A donor in a parabolic well and a perpendicular magnetic field

The confinement has ω_z = 2, and B = 1 lies along z. In effective atomic units and without spin, H = ½(p + A)² + 2z² − 1/r, with A = (−½y, ½x, 0). Enclose E, the lowest level with L_z = m = −1 and even parity under z → −z, in the 3D continuum.

Bounds, including intermediate ones, are rounded outwards (lower ones down, upper ones up). Gaps and percentages come from the printed numbers.

In this sector H = H₀ − 1/r with H₀ = ½p² + 0.125ρ² + 2z² − 0.5, where ρ² = x² + y². Its transverse frequency is 0.5. Its spectrum in the sector starts at E₀ = 2·0.5 + 0.5·2 − 0.5 = 1.5.

Dropping the harmonic terms leaves the Coulomb level n = 2, so E ≥ −1/8 − 0.5. By the diamagnetic inequality, 0.305(p + A)² − 1/r ≥ −0.5/0.61. The rest of H is at least 0.8194, so E ≥ −0.0003. The tangent 0.125ρ² ≥ 0.433 − 0.375/ρ² turns |m| = 1 into 0.5 and n into 1.5, so dropping the well in z, E ≥ −0.2893. Giving 0.16p² to the attraction puts its level n = 2 at −0.125/0.32. Then H₀ − 0.16p² starts at 2·√0.68 − 0.5 ≥ 1.1492. Together, E ≥ 0.7585. From above, the trial function r e^(−λr) with nℓ = 2p has ⟨H⟩ = 0.5λ² − 0.5λ − 0.5 + 3.75/λ², and λ = 1.8 gives E ≤ 1.3775.

To prove E ≥ ε, show that H − ε has no negative eigenvalue. For a share t of the kinetic energy, write H − ε = [t(p² + λ²)/2 − 1/r] + W. The bracket is diagonal in the Sturmians, which are Coulomb functions with the common exponent λ and ⟨1/r⟩ = 1. Its entries are tλn − 1, with n = radial nodes + ℓ + 1, so only the first few are negative. If W ≥ 0, then W ≥ WP(PWP)⁻¹PW for any projector P (Aronszajn), and with P on a few Sturmians that leaves a finite matrix. For one function φ, with w = ⟨s, Wφ⟩ on each Sturmian s, the determinant changes sign, so that one negative eigenvalue is lifted, if ⟨φ, Wφ⟩ + Σw²/(tλn − 1) < 0. Sturmians left out of a table have w = 0.

Take t = 0.194, λ = 2.2 and ε = 0.826. Then H₀ − 0.097p² starts at 2·√0.806 − 0.5 ≥ 1.2955. That is at least ε + tλ²/2 = 1.29548, so W ≥ 0. For the single Sturmian φ with nℓ = 2p,
  Wφ = [3.5464/r − 3.746 + 0.125ρ² + 2z²]φ.
The table has each operator's element between s and φ at λ = 1. By scaling, w is their sum with the weights −3.746/2.2 ≈ −1.7027, 0.125/2.2³ ≈ 0.011739 and 2/2.2³ ≈ 0.18783, plus 3.5464 for s = φ.
s (nℓ) | overlap | ρ² | z² | w | tλn − 1 | w²/(tλn − 1)
2p | 2 | 12 | 3 | 0.8454 | −0.1464 | −4.882
3p | −1 | −18 | −9/2 | 0.6462 | 0.2804 | 1.489
4p | 0 | 18√10/5 | 9√10/10 | 0.6682 | 0.7072 | 0.6314
4f | 0 | −8√15/5 | 8√15/5 | 1.091 | 0.7072 | 1.683
5p | 0 | −6√5/5 | −3√5/10 | −0.1575 | 1.134 | 0.02188
5f | 0 | 2√30/5 | −2√30/5 | −0.3858 | 1.134 | 0.1313
The last column and ⟨φ, Wφ⟩ = 0.8454 add up to −0.080 < 0. That lifts the bracket's only negative entry, so E ≥ 0.826.

Now P takes all Sturmians with n ≤ N. The upper bound is Rayleigh–Ritz's in the same shells, with its own λ, and both are checked in interval arithmetic.
N | functions | λ | t | lower | upper | gap/binding | seconds, given λ
2 | 1 | 2.2 | 0.194 | 0.826 | 1.38 | 0.87 | 0.02
3 | 2 | 1.8 | 0.245 | 0.840 | 1.25 | 0.64 | 0.02
4 | 4 | 2.4 | 0.165 | 0.852 | 0.954 | 0.16 | 0.03
6 | 9 | 3 | 0.1158 | 0.8595 | 0.880 | 0.032 | 0.02
8 | 16 | 3 | 0.1154 | 0.86176 | 0.8646 | 0.0045 | 0.05
11 | 30 | 3 | 0.1153 | 0.862153 | 0.86247 | 5.0e-4 | 0.02
15 | 56 | 4 | 0.07072 | 0.8622185 | 0.8622253 | 1.1e-5 | 0.08
21 | 110 | 5 | 0.0472 | 0.86222001 | 0.86222022 | 3.3e-7 | 0.2
The binding energy obeys 0.63777978 ≤ E₀ − E ≤ 0.63777999, and relative gaps use its lower end. The earlier lower bounds fall short of the best upper one by 233% (free atom), 135% (diamagnetic inequality), 181% (tangent), 16% (shared kinetic energy) and 5.7% (one-function projection).

Keeping only the lowest angular momenta, at N = 15 and the same λ, with t searched afresh:
max ℓ | its weight in ψ at N = 21 (uncertified) | lower | upper
1 | 0.8873 | 0.814 | 1.21
3 | 0.0995 | 0.8564 | 0.924
5 | 0.0117 | 0.8615 | 0.873
7 | 0.0013 | 0.86213 | 0.8639
9 | 1.5e-4 | 0.862209 | 0.86245

The best Ritz function's moments (uncertified), with the first trial's in brackets, are ⟨1/r⟩ ≈ 0.693 (0.900), ⟨ρ²⟩ ≈ 2.99 (1.85) and ⟨z²⟩ ≈ 0.240 (0.463).

Varying B:
B | E₀ | binding at least | at most
0.35 | 1.175 | 0.42689 | 0.42690
0.7 | 1.35 | 0.55442 | 0.55443
1 | 1.5 | 0.63777 | 0.63778
1.4 | 1.7 | 0.72884 | 0.72891

The sector's lowest level of H + gρ² is concave in g, and its slope is the mean ⟨ρ²⟩. So the chords between lower bounds at ±g and E ≤ 0.86222022 enclose that mean.
g | lower at g | lower at −g | mean ≥ | ≤
0.04 | 0.97507462 | 0.73352008 | 2.82 | 3.22
0.004 | 0.87410815 | 0.85017750 | 2.971 | 3.011
0.0004 | 0.86341564 | 0.86102279 | 2.9885 | 2.9936
The magnetic moment is −dE/dB = 0.5 − 0.25⟨ρ²⟩, so it lies between −0.2484 and −0.2471.